Completing the square for a well between two plateaus

(a) A particle on the line has H = −d²/dx² + V with V = 12 tanh⁴x − (1/2) tanh x (ħ²/2m = 1). E₀ is its lowest energy. Bound E₀ from below by factorizing H, and from above by a trial state.
(b) As in (a), with V = 20 tanh⁴x − (1/2) tanh x.
(c) As in (a), with V = 60 tanh⁴x − (1/2) tanh x.

Bounds are rounded outwards (lower ones down, upper ones up). Gaps, and the percentages by which bounds miss, come from the rounded numbers as printed.

(a) Put t = tanh x ∈ (−1, 1), so that t′ = 1 − t² and V = 12t⁴ − t/2, which tends to 25/2 on the left and 23/2 on the right.

For real W(x), integrating ‖ψ′ + Wψ‖² by parts gives H = A†A + U, with A = d/dx + W and U = V + W′ − W². As A†A ≥ 0, E₀ ≥ inf U, and a number lies under U if the difference can be written with no negative term.

With W = at, U = 12t⁴ − (a² + a)t² − t/2 + a, and inf U is largest near a = 1.75. For W = 3t/2,
  W′ = 3/2 − 3t²/2 and W² = 9t²/4
  U = 12t⁴ − 15t²/4 − t/2 + 3/2
  U − 263/288 = 12t⁴ − 15t²/4 − t/2 + 169/288 = 12(t² − 1/6)² + (1/4)(t − 1)² + 1/288 ≥ 0
so E₀ ≥ 263/288 > 0.913.

With W = bt³ + at, U = −b²t⁶ + (−2ab − 3b + 12)t⁴ + (−a² − a + 3b)t² − t/2 + a, and inf U is largest near a = 1.66 and b = 1.49. For W = 3t³/2 + 13t/8,
  W′ = −9t⁴/2 + 23t²/8 + 13/8 and W² = 9t⁶/4 + 39t⁴/8 + 169t²/64
  U = −9t⁶/4 + 21t⁴/8 + 15t²/64 − t/2 + 13/8
  U − 3/2 = −9t⁶/4 + 21t⁴/8 + 15t²/64 − t/2 + 1/8 = (t − 1/3)²[(1 − t)[(t + 1)[(9/4)(t + 1/3)² + 1/8] + 1/12] + 295/576] + (89/5184 − t/96) ≥ 0
so E₀ ≥ 3/2 = 1.5.

Upper bound. The mean energy of any trial state is at least E₀. Take ψ = φ = e^(x/6) (sech x)^(5/2), so that ψ′/φ = 1/6 − 5t/2. Averaging over the normalized φ², (n + 5)⟨tⁿ⁺¹⟩ = n⟨tⁿ⁻¹⟩ + (1/3)⟨tⁿ⟩, so ⟨t⟩ = 1/15, ⟨t²⟩ = 23/135 and ⟨t⁴⟩ = 79/1215. Then
  kinetic = ⟨25t²/4 − 5t/6 + 1/36⟩ = 115/108 − 1/18 + 1/36 = 28/27
  potential = ⟨12t⁴ − t/2⟩ = 316/405 − 1/30 = 121/162
and E₀ ≤ 28/27 + 121/162 = 289/162 < 1.784.

So 1.500 ≤ E₀ ≤ 1.784, a gap of 15% of the zero-point energy (1.84). Numerically (uncertified) E₀ ≈ 1.7599. On the same scale the lower bounds 0.913 and 1.500 miss it by 46% and 14%, and the upper by 1.3%. In the numerical state, and for the last W, ⟨A†A⟩ makes up 5% of E₀ − 3/2 and ⟨U − 3/2⟩ the other 95%.

(b) Put t = tanh x ∈ (−1, 1), so that t′ = 1 − t² and V = 20t⁴ − t/2, which tends to 41/2 on the left and 39/2 on the right.

With W = at, U = 20t⁴ − (a² + a)t² − t/2 + a, and inf U is largest near a = 2.17. For W = 2t,
  W′ = 2 − 2t² and W² = 4t²
  U = 20t⁴ − 6t² − t/2 + 2
  U − 4/3 = 20t⁴ − 6t² − t/2 + 2/3 = 20(t² − 1/6)² + (2/3)(t − 3/8)² + 5/288 ≥ 0
so E₀ ≥ 4/3 > 1.333.

With W = bt³ + at, U = −b²t⁶ + (−2ab − 3b + 20)t⁴ + (−a² − a + 3b)t² − t/2 + a, and inf U is largest near a = 2.12 and b = 2.07. For W = 25t³/12 + 25t/12,
  W′ = −25t⁴/4 + 25t²/6 + 25/12 and W² = 625t⁶/144 + 625t⁴/72 + 625t²/144
  U = −625t⁶/144 + 365t⁴/72 − 25t²/144 − t/2 + 25/12
  U − 4270/2187 = (t − 1/3)²[(1 − t)[(t + 1)[(625/144)(t + 1/3)² + 305/1296] + 305/1944] + 721/2916] + (41/324)(t − 2/9)² ≥ 0
so E₀ ≥ 4270/2187 > 1.952.

Upper bound. Take ψ = φ = sech³x, so that ψ′/φ = −3t. Averaging over the normalized φ², (n + 6)⟨tⁿ⁺¹⟩ = n⟨tⁿ⁻¹⟩, so ⟨t⟩ = 0, ⟨t²⟩ = 1/7 and ⟨t⁴⟩ = 1/21. Then
  kinetic = ⟨9t²⟩ = 9/7
  potential = ⟨20t⁴ − t/2⟩ = 20/21
and E₀ ≤ 9/7 + 20/21 = 47/21 < 2.239.

So 1.952 ≤ E₀ ≤ 2.239, a gap of 13% of the zero-point energy (2.27). Numerically (uncertified) E₀ ≈ 2.2057. On the same scale the lower bounds 1.333 and 1.952 miss it by 38% and 11%, and the upper by 1.5%. In the numerical state, and for the last W, ⟨A†A⟩ makes up 4% of E₀ − 4270/2187 and ⟨U − 4270/2187⟩ the other 96%.

(c) Put t = tanh x ∈ (−1, 1), so that t′ = 1 − t² and V = 60t⁴ − t/2, which tends to 121/2 on the left and 119/2 on the right.

With W = at, U = 60t⁴ − (a² + a)t² − t/2 + a, and inf U is largest near a = 3.38. For W = 3t,
  W′ = 3 − 3t² and W² = 9t²
  U = 60t⁴ − 12t² − t/2 + 3
  U − 11/5 = 60t⁴ − 12t² − t/2 + 4/5 = (t − 1/3)²[60(t + 1/3)² + 1/3] + (t − 5/36)² + 19/6480 ≥ 0
so E₀ ≥ 11/5 = 2.2.

Upper bound. Take ψ = φ = sech⁵x, so that ψ′/φ = −5t. Averaging over the normalized φ², (n + 10)⟨tⁿ⁺¹⟩ = n⟨tⁿ⁻¹⟩, so ⟨t⟩ = 0, ⟨t²⟩ = 1/11 and ⟨t⁴⟩ = 3/143. Then
  kinetic = ⟨25t²⟩ = 25/11
  potential = ⟨60t⁴ − t/2⟩ = 180/143
and E₀ ≤ 25/11 + 180/143 = 505/143 < 3.532.

So 2.200 ≤ E₀ ≤ 3.532, a gap of 38% of the zero-point energy (3.52). Numerically (uncertified) E₀ ≈ 3.4691. On the same scale the lower bound misses it by 36%, and the upper by 1.8%. In the numerical state, ⟨A†A⟩ makes up 22% of E₀ − 11/5 and ⟨U − 11/5⟩ the other 78%.